Closed-form bounds for a C₂₄H₁₆ hydrocarbon with five hexagons in the Hubbard model

The molecule is C₂₄H₁₆, with the SMILES c1ccc(-c2cccc3ccc4ccc5ccccc5c4c23)cc1. Its 24 carbons, numbered in that order, have one π orbital each, and the 28 bonds are 1–2–…–22, 23–24, 1–24, 4–23, 5–22, 9–22, 12–21 and 15–20. The Hamiltonian is H = −t Σ hᵢⱼ + U Σ nᵢ↑nᵢ↓, where hᵢⱼ = Σσ (c†ᵢσ cⱼσ + h.c.) hops along a bond. Here t = 1 and U = 2.4, so energies are in units of t.

We bracket E₀, the lowest energy of this finite lattice model with 24 π electrons, from the bond graph and its spectrum. Working figures are rounded, while bounds come from interval arithmetic.

Bounds are rounded outwards (lower ones down, upper ones up), and working figures to the nearest. Gaps and percentages come from the printed bounds, and a percentage after “at least” is rounded down.

The graph is bipartite, with the 12 atoms 1, 3, 5, 7, 9, 11, 13, 15, 17, 19, 21 and 23 on one sublattice and 12 on the other, so by Lieb's theorem the ground state has spin 0. Its adjacency matrix A has no zero eigenvalues, and the eigenvalues are ±x, where y = x² solves y¹² − 28y¹¹ + 338y¹⁰ − … + 256 = 0. So x = 2.5428, 2.2449, 2.0274, 1.7649, 1.4852, 1.4142, 1.2060, 1.0987, 1, 0.8439, 0.6579 and 0.5070. Dropping the repulsion gives E₀ ≥ −2Σx ≥ −33.586.

Langer and Mattis's bound splits H − 14.4 by spin, into two copies of Tσ + 0.6Σsᵢ(nᵢσ − ½), where Tσ is one spin's hopping and sᵢ = 2nᵢ,−σ − 1 = ±1 is conserved. With s the diagonal matrix of those signs, each is at least −½tr√(A² + 0.36 − 0.6(As + sA)). Changing sign on one sublattice reverses only the last term, so by concavity it can be dropped:
E₀ ≥ 14.4 − tr√(A² + 0.36) ≈ 14.4 − 2(2.6126 + 2.3237 + 2.1143 + 1.8641 + 1.6018 + 1.5362 + 1.3470 + 1.2519 + 1.1662 + 1.0355 + 0.8904 + 0.7855) = −22.6584, and the certified bound is E₀ ≥ −22.659.

Counting closed walks avoids the eigenvalues. From tr A² = 56, Jensen's inequality gives E₀ ≥ 14.4 − 24√(7/3 + 0.36) ≥ −24.988. The graph has 28 bonds, 40 two-bond paths, 59 three-bond paths, eight three-armed stars and five 6-cycles, so tr A⁴ = 2×28 + 4×40 = 216 and tr A⁶ = 2×28 + 12×40 + 6×59 + 12×8 + 12×5 = 1046. The Gauss rule with these moments of y = x² has nodes at the roots of 128y² − 813y + 745, 1.1105 and 5.2410, with weights 16.8950 and 7.1050. It can only overestimate √(y + 0.36), whose fourth derivative is negative, so E₀ ≥ −22.903, which recovers 90% of the 2.329 that Jensen lost.

For upper bounds, let the two spins fill the negative levels of −A with opposite staggered potentials ±Δ. At Δ = 0.3, with ω = √(x² + Δ²), each eigenvalue ±x contributes −x²/ω to the hopping energy and Δ/ω to the total staggered moment.

x | eigenvalues | ω | x²/ω | Δ/ω
2.5428 | 2 | 2.560 | 2.526 | 0.117
2.2449 | 2 | 2.265 | 2.225 | 0.132
2.0274 | 2 | 2.049 | 2.006 | 0.146
1.7649 | 2 | 1.790 | 1.740 | 0.168
1.4852 | 2 | 1.515 | 1.456 | 0.198
1.4142 | 2 | 1.446 | 1.383 | 0.207
1.2060 | 2 | 1.243 | 1.170 | 0.241
1.0987 | 2 | 1.139 | 1.060 | 0.263
1.0000 | 2 | 1.044 | 0.958 | 0.287
0.8439 | 2 | 0.896 | 0.795 | 0.335
0.6579 | 2 | 0.723 | 0.599 | 0.415
0.5070 | 2 | 0.589 | 0.436 | 0.509

The hopping energy is −32.708, and the moment per atom is m = 0.2515. Each atom's double occupancy is (1 − mᵢ²)/4, and uneven moments only lower the total, so this spin-density wave's repulsion is at most 14.4(1 − m²) ≈ 13.489, and E₀ ≤ −19.218. A self-consistent unrestricted determinant reaches −19.234, with |n↑ − n↓| = 0.35 (8, 10), 0.34 (11, 13, 14), 0.32 (6, 16), 0.31 (19), 0.30 (7), 0.29 (18), 0.28 (17), 0.27 (3, 5, 23), 0.26 (1, 21), 0.25 (2, 24), 0.23 (12, 22), 0.22 (9, 15, 20) and 0.21 (4) on the atoms in brackets.

The free determinant Φ can also be mixed with Σ(nᵢ↑ − ½)(nᵢ↓ − ½)Φ. Φ's bond orders pᵢⱼ = (sign A)ᵢⱼ run from 0.383 on 4–5 to 0.761 on 13–14. Before rounding, they have Σp⁴ = 4.201 over all pairs and Σp³ = 6.436 over bonds. By Wick's theorem the new state has norm² v = (24 + 2×4.201)/16 = 2.025, and lies (33.586 + 2×6.436)/(4v) = 5.736 above Φ. This two-state mixture has about −19.186 + 2.868 − √(2.868² + 5.76v), and gives E₀ ≤ −20.777.

With the two-state mixture, −22.659 ≤ E₀ ≤ −20.777, a gap of 9.1% of that state's binding energy from separate atoms. A matrix-product state of bond dimension 200 reaches −21.401, so at least 33% of that gap is on the upper side. The ground state is also a trial state at any other U′, with energy E₀ + (U′ − 2.4)D, where D = Σ⟨nᵢ↑nᵢ↓⟩. Langer and Mattis's bound is −28.240 at U′ = 1 and −17.088 at U′ = 4.5, so (−17.088 + 21.401)/2.1 ≤ D ≤ (−21.401 + 28.240)/1.4. The mean double occupancy D/24 therefore lies between 0.085 and 0.204.